The mixture A₂BC in a one-dimensional trap, with contact forces

Two bosons A of mass 4, one particle B of mass 1 and one particle C of mass 6 move in ℝ, each with p²/2m + ½mx² (ħ = ω = 1). A pair at distance r has V = 0.25δ(r) for AA, V = 0.5δ(r) for AB, V = −δ(r) for AC and V = 0.25δ(r) for BC. E is the ground-state energy.

Bounds, including those on the pairs' levels, are rounded outwards (lower ones down, upper ones up). The gap and percentages come from the printed numbers.

The total mass is 8 + 1 + 6 = 15. Post's identity makes H − 1/2 a sum of pair terms ½wp² + ½kr² + V, with k = mm′/15 and w = (m + m′)²/(15mm′). For gδ(r) the lowest level is η√(wk), where 2Γ(¾ − η/2)/Γ(¼ − η/2) = −γ and γ = g/(w³k)^¼.
pair | number | k | w | √(wk) | γ | η | level ≥
AA | 1 | 16/15 | 4/15 | 0.5333 | 0.6629 | 0.7921 | 0.4224
AB | 2 | 4/15 | 5/12 | 0.3333 | 1.3416 | 0.9727 | 0.3242
AC | 2 | 8/5 | 5/18 | 0.6667 | −2.32379 | −2.6559 | −1.7707
BC | 1 | 2/5 | 49/90 | 0.46667 | 0.49598 | 0.73198 | 0.3415
So E ≥ 0.5 + 0.4224 + 2 × 0.3242 − 2 × 1.7707 + 0.3415 = −1.6291.

The internal kinetic energy of A₂ can be reshared, since any normalized mix of pᵢ − P/N, pⱼ − P′/N′ and two species' relative momentum is conjugate to r, with P and P′ their total momenta. A share s from N bosons of total mass M gives like pairs w = 4s/M, and n unlike pairs √w = Σ√(s(N − 1)²/Mn) + √((M + M′)²/15MM′n). A gives 0.066 (was 8/15) to AA, 0.004 (was 1/15) to AB and 0.93 (was 2/5) to AC (40 ms to optimize).
pair | w, rounded down | √(wk) | γ | η | level ≥
AA | 0.066 × 1/2 ≥ 0.033000 | 0.1876 | 3.177 | 1.2024 | 0.2255
AB | [√(0.004 × 1/16) + √(27/80)]² ≥ 0.35612 | 0.30816 | 1.5093 | 1.00562 | 0.3098
AC | [√(0.93 × 1/16) + √(49/360)]² ≥ 0.37212 | 0.7716 | −1.8662 | −1.6764 | −1.2936
BC | 49/90 ≥ 0.54444 | 0.46666 | 0.49598 | 0.73198 | 0.3415
Now E ≥ 0.5 + 0.2255 + 2 × 0.3098 − 2 × 1.2936 + 0.3415 = −0.9006.

From above take exp(−½Σar²), with a = 1.4 for AA, 0.15 for AB, 6.8 for AC and 0.27 for BC. A pair has ⟨r²⟩ = (1/2)R and ⟨δ⟩ = 1/√(πR), where R is its resistance in a network of conductances a. Modes within A have stiffness 2 × 1.4 + 1 × 0.15 + 1 × 6.8 = 9.75. Energies are rounded up.
pair | R | (1/4)a(1/m + 1/m′) | (1/4)kR | ⟨V⟩ | all such pairs
AA | 2/9.75 ≈ 0.20513 | 0.1750 | 0.0548 | 0.3115 | 0.5413
AB | (1/2)/9.75 + 1/0.5647 ≈ 1.822 | 0.0469 | 0.1215 | 0.2090 | 0.7548
AC | (1/2)/9.75 + 1/13.742 ≈ 0.12405 | 0.7084 | 0.0497 | −1.6018 | −1.6874
BC | 1/0.5635 ≈ 1.775 | 0.0788 | 0.1775 | 0.1059 | 0.3622
With the centre of mass, E ≤ 0.4709.

So −0.9006 ≤ E ≤ 0.4709. The gap 1.3715 is 34% of the trial state's Σ|⟨V⟩| = 4.04, and resharing closed 35% of Post's. Gaussians of the unrounded widths overshoot the reshared levels by totals of 0.1810 for AA, 0.1391 for AB, 0.9829 for AC and 0.0186 for BC, leaving 0.0499 for the trial state's extra kinetic energy and rounding. Attraction wins, as E is below the free 2. Without the trap this state has internal energy −0.603 or less, so some of the atoms bind by themselves.

Changing only AB gives:
V for AB | A's share to AB | Post | reshared | upper
−0.5δ(r) | 0.05 | −2.806 | −2.125 | −0.551
0.25δ(r) | 0.002 | −1.748 | −1.014 | 0.253
δ(r) | 0.008 | −1.504 | −0.786 | 0.863